Classical Heisenberg spins on the star lattice, with J₁ and J₂

The infinite star lattice has sites (0,−5), (−5,0), (5,0), (3,1), (1,3), (0,5), repeated with periods (4,4) and (−4,8), with metric R² = x² + xy + y². Each site has a classical unit vector S in three dimensions, and H = Σ J Sᵢ·Sⱼ, counting each pair once, with couplings labelled by symmetry class.

class | R² | example | pairs per site
1 | 3 | (5,0) to (3,1) | 1
2 | 4 | (3,1) to (1,3) | 1/2

Bound the ground-state energy per site, E₀, for (J₁, J₂) = (8, 5), (5, 2), (3, −1) and (2, −1).

The Luttinger–Tisza method relaxes |S| = 1 on every site to ⟨|S|²⟩ = 1 on average. The energy is then a quadratic form in Fourier modes, so E₀ ≥ min λ(k), where λ is the lowest eigenvalue of Λ = ½ Σ J e^(ik·r), summed over the separations r from one sublattice to another. Here k·r = ux + vy, and the sublattices are those of (1,3), (3,1), (0,5), (0,−5), (5,0) and (−5,0). The nonzero upper entries are
Λ₁₂ = (1/2)J₂ e^(i(2u−2v))
Λ₁₃ = (1/2)J₁ e^(i(−u+2v))
Λ₁₆ = (1/2)J₁ e^(i(−2u+v))
Λ₂₄ = (1/2)J₁ e^(i(u−2v))
Λ₂₅ = (1/2)J₁ e^(i(2u−v))
Λ₃₄ = (1/2)J₂ e^(2iv)
Λ₃₆ = (1/2)J₁ e^(i(−u−v))
Λ₄₅ = (1/2)J₁ e^(i(u+v))
Λ₅₆ = (1/2)J₂ e^(2iu)

Symmetric points of the zone, with some exact eigenvalues, are:
k₁ = (0°, 0°): (−J₁ − J₂)/2 (×2), (J₂ − J₁)/2 (×2), (2J₁ − J₂)/2, (2J₁ + J₂)/2
k₂ = (30°, 0°): (−J₁ − J₂)/2, (J₂ − J₁)/2, and four more
k₃ = (30°, 15°): (−J₁ − J₂)/2, (J₂ − J₁)/2, and four more

For (8, 5), in terms of each class's mean C = ⟨Sᵢ·Sⱼ⟩, the energy per site is E = 8C₁ + (5/2)C₂ ≥ −21/2. A squared sum of the spins a, b, c, … of a cluster is never negative, and averaging it over the cluster's symmetry images constrains these means. Brackets give the classes of its pairs.
On the equilateral triangle a (4,−1), b (5,0), c (3,1) [all pairs in class 1], ⟨|a + b + c|²⟩ = 3 + 6C₁, so L₁ = 1 + 2C₁ ≥ 0. So E + 13/2 = 4L₁ + (5/2)(1 + C₂) ≥ 0.
In floating point, λ = −13/2, −13/2, −13/2 at the symmetric points. The least found is −13/2, at every k sampled.
Coplanar spins at azimuth k·r + φ on the site at r (one φ for each sublattice), with k = (0°, 0°), φ = (0°, 180°, −120°, 60°, −60°, 120°), all at polar angle 90° (as whenever none is given), have C = (−1/2, −1) and E = −13/2. So E₀ = −13/2. Relative to the size of the upper bound, the gaps were 62% (bonds) and 0 (squares). The lower bound used only ⟨|S|²⟩ = 1, so it holds for every mode. The uniform mode has eigenvalue 21/2, so at magnetization M, E ≥ −13/2 + 17M², and a field h ≥ 34, which adds −hM, saturates the spins.

For (5, 2), E = 5C₁ + C₂ ≥ −6. Better, E + 7/2 = (5/2)L₁ + (1 + C₂) ≥ 0.
Here λ = −7/2, −7/2, −7/2 at the symmetric points. The least found is −7/2, at every k sampled.
Coplanar spins with k = (0°, −60°), φ = (0°, 60°, −120°, 180°, 120°, −60°) have C = (−1/2, −1) and E = −7/2. So E₀ = −7/2. The gaps were 71% (bonds) and 0 (squares).

For (3, −1), E = 3C₁ − (1/2)C₂ ≥ −7/2. Better, E + 2 = (3/2)L₁ + (1/2)(1 − C₂) ≥ 0.
Here λ = −2, −2, −2 at the symmetric points. The least found is −2, at every k sampled.
Coplanar spins with k = (0°, 0°), φ = (0°, 0°, −120°, −120°, 120°, 120°) have C = (−1/2, 1) and E = −2. So E₀ = −2. The gaps were 75% (bonds) and 0 (squares).

For (2, −1), E = 2C₁ − (1/2)C₂ ≥ −5/2. Better, E + 3/2 = L₁ + (1/2)(1 − C₂) ≥ 0.
Here λ = −3/2, −3/2, −3/2 at the symmetric points. The least found is −3/2, at every k sampled.
Coplanar spins with k = (0°, 0°), φ = (0°, 0°, −120°, −120°, 120°, 120°) have C = (−1/2, 1) and E = −3/2. So E₀ = −3/2. The gaps were 67% (bonds) and 0 (squares).